The lowest σ level of BHe⁶⁺ at R = 0.15, by local energies

In atomic units and in the 3D continuum, one electron has h = −∇²/2 − 5/r₁ − 2/r₂, with the two centres fixed 0.15 apart. Bound its lowest energy E.

Final and intermediate bounds are rounded outwards (lower ones down, upper ones up), with their coefficients and those of P rounded in the safe direction. Gaps come from the printed bounds.

1. The united atom. Giving the centres 5/7 and 2/7 of the kinetic energy makes h an average of two atoms of charge 7: E ≥ −7²/2 = −24.5.

2. Separation. Put ξ = (r₁ + r₂)/0.15, η = (r₂ − r₁)/0.15, x = (1 − η)/2 and ψ = (ξ + c)^σ·e^(βη − pξ)P(x), with σ = 1.05/(2p) − 1. Then hψ/ψ + 2p²/0.15² = (GP/P − f)/(2r₁r₂), where y = 1/(ξ + c),
f = σ[2pc + σ + 1 − 2(p(c² − 1) + cσ)y + (σ − 1)(c² − 1)y²] and GP = x(1 − x)(4(p² − β²)P + 4βP′ − P″) + (1 − 2x)((2β − 0.45)P − P′).
By Barta's inequality, P > 0 and GP ≥ P·max f prove that h is at least −2p²/R², with R the distance between the centres. P comes from the power series, and a polynomial is nonnegative on [0, 1] if its coefficients' running sums are.
At p = 0.4958, σ = 1.05/0.9916 − 1 ≈ 0.058895, and c = 0.96 gives f ≤ 0.11843 − 0.00208y + 0.00435y² ≤ 0.11851 for 0 < y ≤ 1/1.96.
With β = 0.2, P = 1 − 0.169x + 0.119x² has GP − 0.11851P = 0.00049 + 0.00254875x + 0.04024402536x² + 0.05860192128x³ − 0.09796919664x⁴, with running sums 0.00049, 0.00303875, 0.04328277536, 0.10188469664, 0.0039155.
So E ≥ −2·0.4958²/0.15² ≥ −21.8505.
At p = 0.494, σ = 1.05/0.988 − 1 ≈ 0.062753, and c = 0.958 gives f ≤ 0.12609 − 0.00244y + 0.00484y² ≤ 0.12611 for 0 < y ≤ 1/1.958.
With β = 0.15, P = 1 − 0.2762x + 0.136x² − 0.0118x³ + 0.0052x⁴ has GP − 0.12611P = 0.00009 + 0.000285582x − 0.0001879328x² + 0.0000866548x³ + 0.0017721448x⁴ + 0.004144448x⁵ − 0.0046079488x⁶, with running sums 0.00009, 0.000375582, 0.0001876492, 0.000274304, 0.0020464488, 0.0061908968, 0.001582948.
So E ≥ −2·0.494²/0.15² ≥ −21.6921.

3. A trial state. Take e^(−0.48ξ)Y with Y = 1 + 0.24η + 0.06η². The volume element is (ξ² − η²)dξ dη. So for charges Z₁ and Z₂ and a decay rate w in ξ, ⟨h⟩ = 2⟨w²(ξ² − 1) + (1 − η²)Y′²/Y² − R(Z₁ + Z₂)ξ − R(Z₁ − Z₂)η⟩/(R²⟨ξ² − η²⟩), with separate averages over ξ and η. The weight e^(−0.96ξ) on ξ > 1 gives ⟨ξ⟩ = 49/24 and ⟨ξ²⟩ = 1513/288. Also
Y² = 1 + 0.48η + 0.1776η² + 0.0288η³ + 0.0036η⁴ and (1 − η²)Y′² = 0.0576 + 0.0576η − 0.0432η² − 0.0576η³ − 0.0144η⁴.
The weight Y² has mean 1.05992 on |η| < 1, and gives ⟨η⟩ = 2072/13249, ⟨η²⟩ ≈ 0.3484863 and ⟨(1 − η²)Y′²/Y²⟩ = 504/13249. So
⟨h⟩ ≈ 2(0.48²·4.253472 + 0.03804061 − 1.05·2.041667 − 0.45·0.1563892)/(0.15²(5.253472 − 0.3484863)), and ⟨h⟩ ≤ −21.6756.

Result: −21.6921 ≤ E ≤ −21.6756. Relative to the trial state's total binding, 21.6756, the gaps are 13.0% (united atom), 0.81% (P of degree 2) and 0.076% (P of degree 4). Numerical separation gives −21.6784 (uncertified), 0.0137 above the lower bound and 0.0028 below the upper. At p = 0.494, the best functions of ξ and η would have max f ≈ 0.125879 and min GP/P ≈ 0.126638 (uncertified), where the proof has 0.12611 for both.
With the centres' own energy 10/0.15, the total lies between 44.9745 and 44.9911, at least 57.4745 above the separated limit −25/2.

Second case. One electron has h = −∇²/2 − 5/r₁ − 2/r₂, with the two centres fixed 0.25 apart.

1. The united atom. As in the last case.

2. Separation. Put ξ = (r₁ + r₂)/0.25, η = (r₂ − r₁)/0.25, x = (1 − η)/2 and ψ = (ξ + c)^σ·e^(βη − pξ)P(x), with σ = 1.75/(2p) − 1. Then hψ/ψ + 2p²/0.25² = (GP/P − f)/(2r₁r₂), where y = 1/(ξ + c),
f = σ[2pc + σ + 1 − 2(p(c² − 1) + cσ)y + (σ − 1)(c² − 1)y²] and GP = x(1 − x)(4(p² − β²)P + 4βP′ − P″) + (1 − 2x)((2β − 0.75)P − P′).
At p = 0.798, σ = 1.75/1.596 − 1 ≈ 0.096491, and c = 0.95 gives f ≤ 0.2522 − 0.0026y + 0.0086y² ≤ 0.2532 for 0 < y ≤ 1/1.95.
With β = 0.4, P = 1 − 0.21x + 0.27x² has GP − 0.2532P = 0.0068 + 0.013888x + 0.47840464x² + 0.02446368x³ − 0.51494832x⁴, with running sums 0.0068, 0.020688, 0.49909264, 0.52355632, 0.008608.
So E ≥ −2·0.798²/0.25² ≥ −20.3778.
At p = 0.7848, σ = 1.75/1.5696 − 1 ≈ 0.11493, and c = 0.945 gives f ≤ 0.29863 − 0.00566y + 0.01089y² ≤ 0.29863 for 0 < y ≤ 1/1.945.
With β = 0.3, P = 1 − 0.449x + 0.292x² − 0.036x³ + 0.025x⁴ has GP − 0.29863P = 0.00037 + 0.00027903x + 0.00171965216x² + 0.00015100256x³ + 0.03758896552x⁴ + 0.01582229376x⁵ − 0.052591104x⁶, with running sums 0.00037, 0.00064903, 0.00236868216, 0.00251968472, 0.04010865024, 0.055930944, 0.00333984.
So E ≥ −2·0.7848²/0.25² ≥ −19.7092.
At p = 0.7842, σ = 1.75/1.5684 − 1 ≈ 0.11579, and c = 0.944 gives f ≤ 0.30063 − 0.00554y + 0.01115y² ≤ 0.30074 for 0 < y ≤ 1/1.944.
With β = 0.3, P = 1 − 0.45074x + 0.29016x² − 0.03713x³ + 0.024x⁴ + 0.00078x⁵ + 0.00134x⁶ has GP − 0.30074P = 0.0000371076x + 0.0000154594656x² − 0.000027998696x³ + 0.0001419860976x⁴ − 0.0001460008272x⁵ + 0.0121188282368x⁶ − 0.0080700680064x⁷ − 0.0028138372704x⁸, with running sums 0, 0.0000371076, 0.0000525670656, 0.0000245683696, 0.0001665544672, 0.00002055364, 0.0121393818768, 0.0040693138704, 0.0012554766.
So E ≥ −2·0.7842²/0.25² ≥ −19.6791.

3. A trial state. Take e^(−0.75ξ)Y with Y = 1 + 0.4η + 0.15η². The weight e^(−1.5ξ) on ξ > 1 gives ⟨ξ⟩ = 5/3 and ⟨ξ²⟩ = 29/9. Also
Y² = 1 + 0.8η + 0.46η² + 0.12η³ + 0.0225η⁴ and (1 − η²)Y′² = 0.16 + 0.24η − 0.07η² − 0.24η³ − 0.09η⁴.
The weight Y² has mean 6947/6000 on |η| < 1, and gives ⟨η⟩ = 1744/6947, ⟨η²⟩ = 17999/48629 and ⟨(1 − η²)Y′²/Y²⟩ = 712/6947. So
⟨h⟩ ≈ 2(0.75²·2.2222222 + 0.10249028 − 1.75·1.6666667 − 0.75·0.25104362)/(0.25²(3.2222222 − 0.37012894)), and ⟨h⟩ ≤ −19.6622.

Result: −19.6791 ≤ E ≤ −19.6622. Relative to the trial state's total binding, 19.6622, the gaps are 24.6% (united atom), 3.6% (P of degree 2), 0.24% (P of degree 4) and 0.086% (P of degree 6). Numerical separation gives −19.6704 (uncertified). At p = 0.7842, the best functions of ξ and η would have max f ≈ 0.300266 and min GP/P ≈ 0.301036 (uncertified), where the proof has 0.30074 for both.
With the centres' own energy 10/0.25, the total lies between 20.3209 and 20.3378, at least 32.8209 above the separated limit −25/2.

Third case. One electron has h = −∇²/2 − 5/r₁ − 2/r₂, with the two centres fixed 0.42 apart.

1. The united atom. As in the last case.

2. Separation. Put ξ = (r₁ + r₂)/0.42, η = (r₂ − r₁)/0.42, x = (1 − η)/2 and ψ = (ξ + c)^σ·e^(βη − pξ)P(x), with σ = 2.94/(2p) − 1. Then hψ/ψ + 2p²/0.42² = (GP/P − f)/(2r₁r₂), where y = 1/(ξ + c),
f = σ[2pc + σ + 1 − 2(p(c² − 1) + cσ)y + (σ − 1)(c² − 1)y²] and GP = x(1 − x)(4(p² − β²)P + 4βP′ − P″) + (1 − 2x)((2β − 1.26)P − P′).
At p = 1.27, σ = 2.94/2.54 − 1 ≈ 0.15748, and c = 0.9 gives f ≤ 0.543 + 0.032y + 0.026y² ≤ 0.568 for 0 < y ≤ 1/1.9.
With β = 0.6, P = 1 − 0.63x + 0.68x² has GP − 0.568P = 0.002 + 0.03524x + 0.184452x² + 3.382796x³ − 3.407888x⁴, with running sums 0.002, 0.03724, 0.221692, 3.604488, 0.1966.
So E ≥ −2·1.27²/0.42² = −16129/882 ≥ −18.2869.
At p = 1.241, σ = 2.94/2.482 − 1 ≈ 0.18453, and c = 0.94 gives f ≤ 0.6491 − 0.0107y + 0.0176y² ≤ 0.6491 for 0 < y ≤ 1/1.94.
With β = 0.6, P = 1 − 0.71x + 0.555x² − 0.095x³ + 0.101x⁴ has GP − 0.6491P = 0.0009 − 0.000215x + 0.00249546x² + 0.00117436x³ + 0.5223703x⁴ − 0.032296496x⁵ − 0.476752724x⁶, with running sums 0.0009, 0.000685, 0.00318046, 0.00435482, 0.52672512, 0.494428624, 0.0176759.
So E ≥ −2·1.241²/0.42² ≥ −17.4613.
At p = 1.2374, σ = 2.94/2.4748 − 1 ≈ 0.18797, and c = 0.937 gives f ≤ 0.65921 − 0.00944y + 0.01863y² ≤ 0.65931 for 0 < y ≤ 1/1.937.
With β = 0.5, P = 1 − 0.9194x + 0.703x² − 0.2324x³ + 0.1186x⁴ − 0.0123x⁵ + 0.0119x⁶ has GP − 0.65931P = 0.00009 + 0.000248654x − 0.000187425776x² + 0.000615532896x³ − 0.000761782416x⁴ + 0.00252641204x⁵ + 0.077449484264x⁶ − 0.012595832032x⁷ − 0.060983156976x⁸, with running sums 0.00009, 0.000338654, 0.000151228224, 0.00076676112, 0.000004978704, 0.002531390744, 0.079980875008, 0.067385042976, 0.006401886.
So E ≥ −2·1.2374²/0.42² ≥ −17.3601.

3. A trial state. Take e^(−1.17ξ)Y with Y = 1 + 0.8η + 0.45η². The weight e^(−2.34ξ) on ξ > 1 gives ⟨ξ⟩ = 167/117 and ⟨ξ²⟩ = 30389/13689. Also
Y² = 1 + 1.6η + 1.54η² + 0.72η³ + 0.2025η⁴ and (1 − η²)Y′² = 0.64 + 1.44η + 0.17η² − 1.44η³ − 0.81η⁴.
The weight Y² has mean 9323/6000 on |η| < 1, and gives ⟨η⟩ = 4064/9323, ⟨η²⟩ = 28151/65261 and ⟨(1 − η²)Y′²/Y²⟩ = 3208/9323. So
⟨h⟩ ≈ 2(1.17²·1.2199576 + 0.34409525 − 2.94·1.4273504 − 1.26·0.43591119)/(0.42²(2.2199576 − 0.43136023)), and ⟨h⟩ ≤ −17.3153.

Result: −17.3601 ≤ E ≤ −17.3153. Relative to the trial state's total binding, 17.3153, the gaps are 41.5% (united atom), 5.6% (P of degree 2), 0.84% (P of degree 4) and 0.26% (P of degree 6). Numerical separation gives −17.3455 (uncertified). At p = 1.2374, the best functions of ξ and η would have max f ≈ 0.658682 and min GP/P ≈ 0.660979 (uncertified), where the proof has 0.65931 for both.
With the centres' own energy 10/0.42, the total lies between 6.4494 and 6.4943, at least 18.9494 above the separated limit −25/2.